The anatomy of a DQG certificate for disilane (H₃SiSiH₃) with Si1–H1 at 1.8 Å, (8e, 8o)

The model geometry is D3d, with these bond lengths in Å: Si1–Si2 2.35; Si1–H1, Si1–H2, Si1–H3, Si2–H4, Si2–H5, Si2–H6 1.49. Angle: H1–Si1–Si2 110°. Dihedrals: H1–Si1–Si2–H4 −60°, H2–Si1–Si2–H4 180°. From there Si1–H1 is set to 1.8 Å, the pieces moving rigidly. H is the Coulomb Hamiltonian of 8 electrons in the 8 natural orbitals of a ¹A′ CASSCF/def2-SVP solution, with 13 inner orbitals (10 a′, 3 a″) kept full. This finite model is defined by its integrals in double precision, and its lower bounds say nothing about the continuum.

Orbitals (Cs labels; main atomic weights):
1 (a′): σ(Si–H); H4/H6 1s 32%, Si2 3s 32%, H5 1s 17%
2 (a′): σ(Si2–H5); Si2 3p 41%, H5 1s 37%
3 (a″): σ(Si2–H4, Si2–H6); H4/H6 1s 58%, Si2 3p 41%
4 (a′): σ(Si1–H1); H1 1s 54%, Si1 3p 35%
5 (a′): σ*(Si1–H1); H1 1s 44%, Si1 3p 35%
6 (a′): σ*(Si–H); Si2 3s 38%, H4/H6 1s 32%
7 (a″): σ*(Si2–H4, Si2–H6); Si2 3p 52%, H4/H6 1s 41%
8 (a′): σ*(Si2–H5); Si2 3p 52%, H5 1s 27%

The determinant Φ with occupations |22220000⟩ lies at −581.1342 hartree. E is H's lowest singlet eigenvalue, in millihartree (mEh) from there, and −E will be called the correlation energy. Which spin and symmetry blocks of the D, Q and G conditions carry the lower bound, and which squares hold its slack?

Energy bounds are rounded outwards (lower ones down, upper ones up). The gaps and percentages that follow come from the printed numbers, except the channels' shares in Φ and Ψ, which are rounded to add up to 100%.

⟨H⟩ is linear in the one- and two-electron density matrices (the moments), so its minimum under conditions that every state obeys is a lower bound, here certified in interval arithmetic. The minimizing moments are called the optimum. With annihilators a, occupations n = a†a and their total N, ⟨B†B⟩ ≥ 0 for any linear combination B of monomials aa (D), a†a† (Q) or a†a (G). For aaa (T1) or a†aa (T2), the three-electron terms cancel in ⟨B†B + BB†⟩ ≥ 0. T2′ is ⟨B†B + CC†⟩ ≥ 0, where C is of type a†aa and B adds single annihilators to it. The moments are spin-invariant, and obey the sum rules ⟨X(N − 8)⟩ = ⟨XS_z⟩ = 0 for X = 1 or a†a. So the 8 electrons form 10 singlet and 18 triplet pairs, as do the 8 holes. The singlet operators are P(p,q) = (a_p↑a_q↓ + a_q↑a_p↓)/√2, P(p,p) = a_p↑a_p↓ and C(p,q) = (a†_p↑a_q↑ + a†_p↓a_q↓)/√2, and the triplets are represented by R(p,q) = a_p↑a_q↑ and M(p,q) = a†_p↑a_q↓. Each condition thus splits into a singlet and a triplet channel, which are matrices with a row for each operator.

Full CI (924 ¹A′ functions) gives a state Ψ with the leading weights |22220000⟩ 0.950, |22202000⟩ 0.020, |12120110⟩ 0.0042, |11220101⟩ 0.0039, |22020020⟩ 0.0029, |20220002⟩ 0.0026 and occupations 1.985, 1.978, 1.978, 1.958, 0.042, 0.025, 0.017, 0.017. Ψ proves E ≤ −61.7024 and is numerically exact, so a lower bound's gap to that is its own slack. DQG gives E ≥ −64.52 in 0.7 s, a gap of 2.8176 mEh, or 4.6% of the correlation energy.

The multipliers found write H − L = Σ w B†B, with L the bound and w ≥ 0 in mEh, up to the sum rules and the spin average. So in Φ the squares add up to −L = 64.52 mEh. These are the largest, with the leading terms of each normalized B (all such details are uncertified).
block | terms of B that annihilate Φ | its other terms | w | ⟨B†B⟩ in Φ | product
G singlet A′ | 0.89 C(4,5) + 0.22 C(5,5) + 0.17 C(4,8) + … | 0.22 C(4,4) + 0.13 C(5,4) − 0.08 C(2,2) − 0.08 C(3,3) − 0.07 C(1,1) + … | 518 | 0.017 | 8.81
G triplet A′ | 0.64 M(3,7) − 0.39 M(1,6) + 0.34 M(2,8) + … | −0.07 M(7,3) − 0.05 M(8,2) + 0.05 M(6,1) + 0.03 M(6,2) − 0.01 M(8,1) + … | 569 | 0.010 | 5.69
G singlet A′ | 0.68 C(3,7) − 0.51 C(1,6) + 0.44 C(2,8) + … | −0.07 C(6,1) + 0.07 C(7,3) + 0.05 C(8,2) + 0.05 C(2,2) − 0.04 C(4,4) + … | 423 | 0.014 | 5.92
G triplet A′ | 0.61 M(2,8) − 0.45 M(1,8) + 0.44 M(2,6) + … | −0.06 M(8,2) − 0.05 M(6,2) + 0.04 M(8,1) + 0.03 M(6,1) + 0.02 M(5,2) + … | 679 | 0.0085 | 5.77
That is 41% of the sum.

In Ψ they add up to the gap, and the bound would be exact if every B annihilated Ψ. These are the largest there.
block | terms of B that annihilate Φ | its other terms | w | ⟨B†B⟩ in Ψ | product
G singlet A″ | 0.58 C(7,8) − 0.54 C(8,7) + 0.39 C(3,2) + … | none above 0.01 | 72.2 | 0.0060 | 0.433
G singlet A′ | 0.49 C(1,2) − 0.49 C(6,8) − 0.29 C(8,6) + … | 0.30 C(3,3) − 0.25 C(2,2) − 0.05 C(4,4) + … | 827 | 0.00024 | 0.198
G singlet A″ | 0.51 C(6,7) − 0.50 C(1,3) + 0.31 C(7,6) + … | 0.02 C(6,3) − 0.01 C(7,2) − 0.01 C(8,3) + … | 837 | 0.00022 | 0.184
G triplet A′ | 0.61 M(2,8) − 0.45 M(1,8) + 0.44 M(2,6) + … | −0.06 M(8,2) − 0.05 M(6,2) + 0.04 M(8,1) + 0.03 M(6,1) + 0.02 M(5,2) + … | 679 | 0.00024 | 0.163
That is 35% of the sum.

Each channel's share of those two sums, over all its squares before rounding, and the bound without it:
channel | rows | in Φ | in Ψ | E ≥ without it | factor on the gap
D singlet | 36 | 14% | 9% | −65.51 | ×1.35
D triplet | 28 | < 1% | 1% | −64.56 | ×1.01
Q singlet | 36 | 19% | 15% | −65.71 | ×1.42
Q triplet | 28 | < 1% | < 1% | −64.54 | ×1.01
G singlet | 64 | 38% | 44% | −88.9 | ×9.65
G triplet | 64 | 29% | 31% | −69.53 | ×2.78

Without the G singlet, the optimum violates G, for example on orbitals 3 [σ(Si2–H4, Si2–H6)], 4 [σ(Si1–H1)], 5 [σ*(Si1–H1)] and 7 [σ*(Si2–H4, Si2–H6)]. Take B₁ = a†₅↑a₄↑, B₂ = a†₄↓a₅↓ and B₃ = a†₃↑a₇↑.
rounded mean of | Ψ | optimum
B₁†B₁ = n₄↑(1−n₅↑) = n₄↑ − n₄↑n₅↑ | 0.979 | 0.974
B₂†B₂ = (1−n₄↓)n₅↓ = n₅↓ − n₄↓n₅↓ | 0.021 | 0.026
B₃†B₃ = (1−n₃↑)n₇↑ = n₇↑ − n₃↑n₇↑ | 0.005 | 0.014
B₁†B₂ = a†₄↑a₅↑a†₄↓a₅↓ = a†₄↑a†₄↓a₅↓a₅↑ | −0.141 | −0.149
B₁†B₃ = a†₄↑a₅↑a†₃↑a₇↑ = −a†₃↑a†₄↑a₇↑a₅↑ | 0.003 | 0.114
B₂†B₃ = a†₅↓a₄↓a†₃↑a₇↑ = −a†₃↑a†₅↓a₇↑a₄↓ | −0.001 | −0.001
For B = B₁ + 3B₂ − 3B₃, the last column gives ⟨B†B⟩ = 0.974 + 9×0.026 + 9×0.014 − 6×0.149 − 6×0.114 + 18×0.001 = −0.226, against 0.367 in Ψ.

Without the G triplet, the optimum violates G, for example on orbitals 2 [σ(Si2–H5)], 3 [σ(Si2–H4, Si2–H6)], 7 [σ*(Si2–H4, Si2–H6)] and 8 [σ*(Si2–H5)]. Take B₁ = a†₇↑a₃↓, B₂ = a†₂↑a₈↓ and B₃ = a†₃↑a₇↓.
rounded mean of | Ψ | optimum
B₁†B₁ = n₃↓(1−n₇↑) = n₃↓ − n₃↓n₇↑ | 0.9856 | 0.9866
B₂†B₂ = (1−n₂↑)n₈↓ = n₈↓ − n₂↑n₈↓ | 0.0050 | 0.0080
B₃†B₃ = (1−n₃↑)n₇↓ = n₇↓ − n₃↑n₇↓ | 0.0053 | 0.0078
B₁†B₂ = a†₃↓a₇↑a†₂↑a₈↓ = −a†₂↑a†₃↓a₈↓a₇↑ | 0.0199 | 0.0581
B₁†B₃ = a†₃↓a₇↑a†₃↑a₇↓ = −a†₃↑a†₃↓a₇↓a₇↑ | 0.0546 | 0.0943
B₂†B₃ = a†₈↓a₂↑a†₃↑a₇↓ = −a†₃↑a†₈↓a₇↓a₂↑ | 0.0024 | −0.0003
For B = B₁ − 4B₂ − 6B₃, the last column gives ⟨B†B⟩ = 0.9866 + 16×0.0080 + 36×0.0078 − 8×0.0581 − 12×0.0943 − 48×0.0003 = −0.2154, against 0.5572 in Ψ.

Without the Q singlet, the optimum violates Q, for example on orbitals 3 [σ(Si2–H4, Si2–H6)], 4 [σ(Si1–H1)] and 5 [σ*(Si1–H1)]. Take B₁ = a†₅↑a†₅↓, B₂ = a†₄↑a†₄↓ and B₃ = a†₃↑a†₃↓.
rounded mean of | Ψ | optimum
B₁†B₁ = (1−n₅↑)(1−n₅↓) = 1 − n₅↑ − n₅↓ + n₅↑n₅↓ | 0.978 | 0.978
B₂†B₂ = (1−n₄↑)(1−n₄↓) = 1 − n₄↑ − n₄↓ + n₄↑n₄↓ | 0.021 | 0.021
B₃†B₃ = (1−n₃↑)(1−n₃↓) = 1 − n₃↑ − n₃↓ + n₃↑n₃↓ | 0.007 | 0.006
B₁†B₂ = a₅↓a₅↑a†₄↑a†₄↓ = a†₄↑a†₄↓a₅↓a₅↑ | −0.141 | −0.141
B₁†B₃ = a₅↓a₅↑a†₃↑a†₃↓ = a†₃↑a†₃↓a₅↓a₅↑ | 0.000 | 0.000
B₂†B₃ = a₄↓a₄↑a†₃↑a†₃↓ = a†₃↑a†₃↓a₄↓a₄↑ | 0.000 | −0.013
For B = B₁ + 5B₂ + 4B₃, the last column gives ⟨B†B⟩ = 0.978 + 25×0.021 + 16×0.006 − 10×0.141 + 8×0.000 − 40×0.013 = −0.331, against 0.205 in Ψ.

Without the D singlet, the optimum violates D, for example on orbitals 4 [σ(Si1–H1)], 5 [σ*(Si1–H1)] and 7 [σ*(Si2–H4, Si2–H6)]. Take B₁ = a₄↓a₄↑, B₂ = a₅↓a₅↑ and B₃ = a₇↓a₇↑.
rounded mean of | Ψ | optimum
B₁†B₁ = n₄↑n₄↓ | 0.979 | 0.979
B₂†B₂ = n₅↑n₅↓ | 0.020 | 0.020
B₃†B₃ = n₇↑n₇↓ | 0.004 | 0.004
B₁†B₂ = a†₄↑a†₄↓a₅↓a₅↑ | −0.141 | −0.141
B₁†B₃ = a†₄↑a†₄↓a₇↓a₇↑ | 0.000 | 0.005
B₂†B₃ = a†₅↑a†₅↓a₇↓a₇↑ | 0.000 | −0.010
For B = B₁ + 5B₂ + 4B₃, the last column gives ⟨B†B⟩ = 0.979 + 25×0.020 + 16×0.004 − 10×0.141 + 8×0.005 − 40×0.010 = −0.227, against 0.133 in Ψ.

Dropping a single symmetry block of G gives these lower bounds, and factors on the gap.
symmetry | rows | singlet | triplet
A′ | 40 | −88.3 (×9.44) | −69.24 (×2.68)
A″ | 24 | −65.96 (×1.51) | −65.26 (×1.26)

Adding three-index channels to DQG, one at a time:
added | rows | E ≥ | gap closed | seconds
T1 doublet | 168 | −62.008 | 89% | 1.2
T1 quartet | 56 | −64.00 | 18% | 0.7
T2′ doublet | 520 | −61.7124 | 99.6% | 6.7
T2′ quartet | 224 | −62.082 | 87% | 1.2
all four | 968 | −61.7124 | 99.6% | 8.2